Young-diagram inequalities for the SU(4) ladder with alternating rungs

For each n ∈ ℤ, the sites aₙ, bₙ, cₙ and dₙ have four states (colours), P swaps two sites, and

H = Σₙ [2 [P(aₙ, cₙ) + P(bₙ, dₙ) + P(cₙ, aₙ₊₁) + P(dₙ, bₙ₊₁)] + 3 P(aₙ, bₙ) + 4 P(cₙ, dₙ)].

Bound the ground-state energy per cell, e, in exact rationals.

Bounds and percentage ranges are rounded outwards (lower ends down, upper ends up), but values after ≈ are rounded to the nearest. The gap and percentages come from the printed bounds.

Averaged over n, let x = ⟨P(aₙ, cₙ) + P(bₙ, dₙ) + P(cₙ, aₙ₊₁) + P(dₙ, bₙ₊₁)⟩/4, y = ⟨P(aₙ, bₙ)⟩ and z = ⟨P(cₙ, dₙ)⟩, so that e = 8x + 3y + 4z. A block here is two groups of sites, with one coupling inside each and one between them. The sum P(A) of all swaps in a group equals Σ(column − row) over the boxes of its Young diagram, which has at most four rows and is written by row lengths. The swaps across are P(A; B) = P(A ∪ B) − P(A) − P(B), and α⊗β → γ gives the diagrams of A, B and A ∪ B. A block's lowest level, averaged over its images under the lattice's symmetries, is a linear inequality on the means, and a linear program combines these.

Single bonds give x ≥ −1, y ≥ −1 and z ≥ −1, so e ≥ −8 − 3 − 4 = −15. Such blocks of three, four, five or six gain nothing in x, y and z alone.

Bring in the uncoupled p = ⟨P(aₙ, dₙ) + P(bₙ, cₙ) + P(cₙ, bₙ₊₁) + P(dₙ, aₙ₊₁)⟩/4, which must cancel in the end:
- 2P(b₁, c₁; a₁) − P(b₁, c₁) is least for [11]⊗[1] → [111], at 2(−3 + 1) − (−1) = −3, tied with [2]⊗[1] → [21], so 2x + 2y − p ≥ −3.
- 2P(b₁, c₁; d₁) − P(b₁, c₁) is least for [11]⊗[1] → [111], at 2(−3 + 1) − (−1) = −3, tied with [2]⊗[1] → [21], so 2x + 2z − p ≥ −3.
- P(a₁, b₁, a₂, b₂; c₁, d₁) is least for [211]⊗[2] → [2211], at −5 + 2 − 1 = −4, tied with [22]⊗[11] → [2211], [22]⊗[2] → [222] and [31]⊗[11] → [3111], so x + p ≥ −1.
Then e = (2/3)(2x + 2y − p) + 2(2x + 2z − p) + (8/3)(x + p) + (5/3)y ≥ −2 − 6 − 8/3 − 5/3 = −37/3 ≈ −12.3333. An optimal point is x = −2/3, y = −1, z = −1, p = −1/3.

Bring in the uncoupled q = ⟨P(aₙ, aₙ₊₁) + P(bₙ, bₙ₊₁)⟩/2, which must cancel in the end:
- P(b₁, c₁, d₁, a₂; a₁, b₂) is least for [211]⊗[2] → [2211], at −5 + 2 − 1 = −4, tied with [22]⊗[11] → [2211], [22]⊗[2] → [222] and [31]⊗[11] → [3111], so x + y + p + q ≥ −2.
- 3P(a₁, d₁, a₂; c₁) − P(a₁, d₁, a₂) is least for [111]⊗[1] → [1111], at 3(−6 + 3) − (−3) = −6, tied with [21]⊗[1] → [211] and [3]⊗[1] → [31], so 6x + 3z − 2p − q ≥ −6.
Then e = (x + y + p + q) + (6x + 3z − 2p − q) + (x + p) + 2y + z ≥ −2 − 6 − 1 − 2 − 1 = −12. An optimal point is x = −5/8, y = −1, z = −1, p = −3/8, q = 0.

All two-group blocks of up to six among seven consecutive sites (ordered a₁, b₁, c₁, d₁, a₂, …), with 10 unknowns, stay at −12. The uncoupled p and q were picked with hindsight, by trying subsets of the means in this program's certificate.

From above, take products of antisymmetrized blocks. A swap is −1 inside one, and between blocks its mean is the chance of equal colours. Periods of 1, 2 and 3 cells were searched.
- Single sites, repeated every cell: give colour 1 to a₁, d₁ and colour 2 to b₁, c₁. Then x = 0, y = 0 and z = 0, so e ≤ 0.
- Pairs, repeated every cell: antisymmetrize a₁b₁ in colours {1, 2} and c₁d₁ in colours {3, 4}. Then x = 0, y = −1 and z = −1, so e ≤ −7.
- Up to four sites, repeated every cell: antisymmetrize a₁b₁c₁d₁ in a singlet. Then x = (−2×1 + 2×1/4)/4 = −3/8, y = −1 and z = −1, so e ≤ −10.

Numerically, weighted clusters of 8 sites certify e ≥ −11.221 (0.7 s for the best cluster tried), and a matrix-product state of bond dimension 32 certifies e ≤ −10.585 (5 s). The gap between the rational bounds −12 and −10 is 2.00, about 14% of the best upper bound's depth below the infinite-temperature energy of 3.75. By the numerical bounds, the rational lower bound's own error is 38 to 71% of that gap.

The matrix-product state has x = −0.4868, y = −0.9557, z = −0.9560, p = −0.3196 and q = 0.2983 (uncertified). Its excess over −12, which includes its own error, is the sum of each inequality's slack times its multiplier:

inequality | slack | multiplier | product
x + y + p + q ≥ −2 | 0.5362 | 1 | 0.5362
6x + 3z − 2p − q ≥ −6 | 0.5521 | 1 | 0.5521
x + p ≥ −1 | 0.1936 | 1 | 0.1936
y ≥ −1 | 0.0443 | 2 | 0.0886
z ≥ −1 | 0.0440 | 1 | 0.0440

These products, from the rounded means, add up to 1.4145.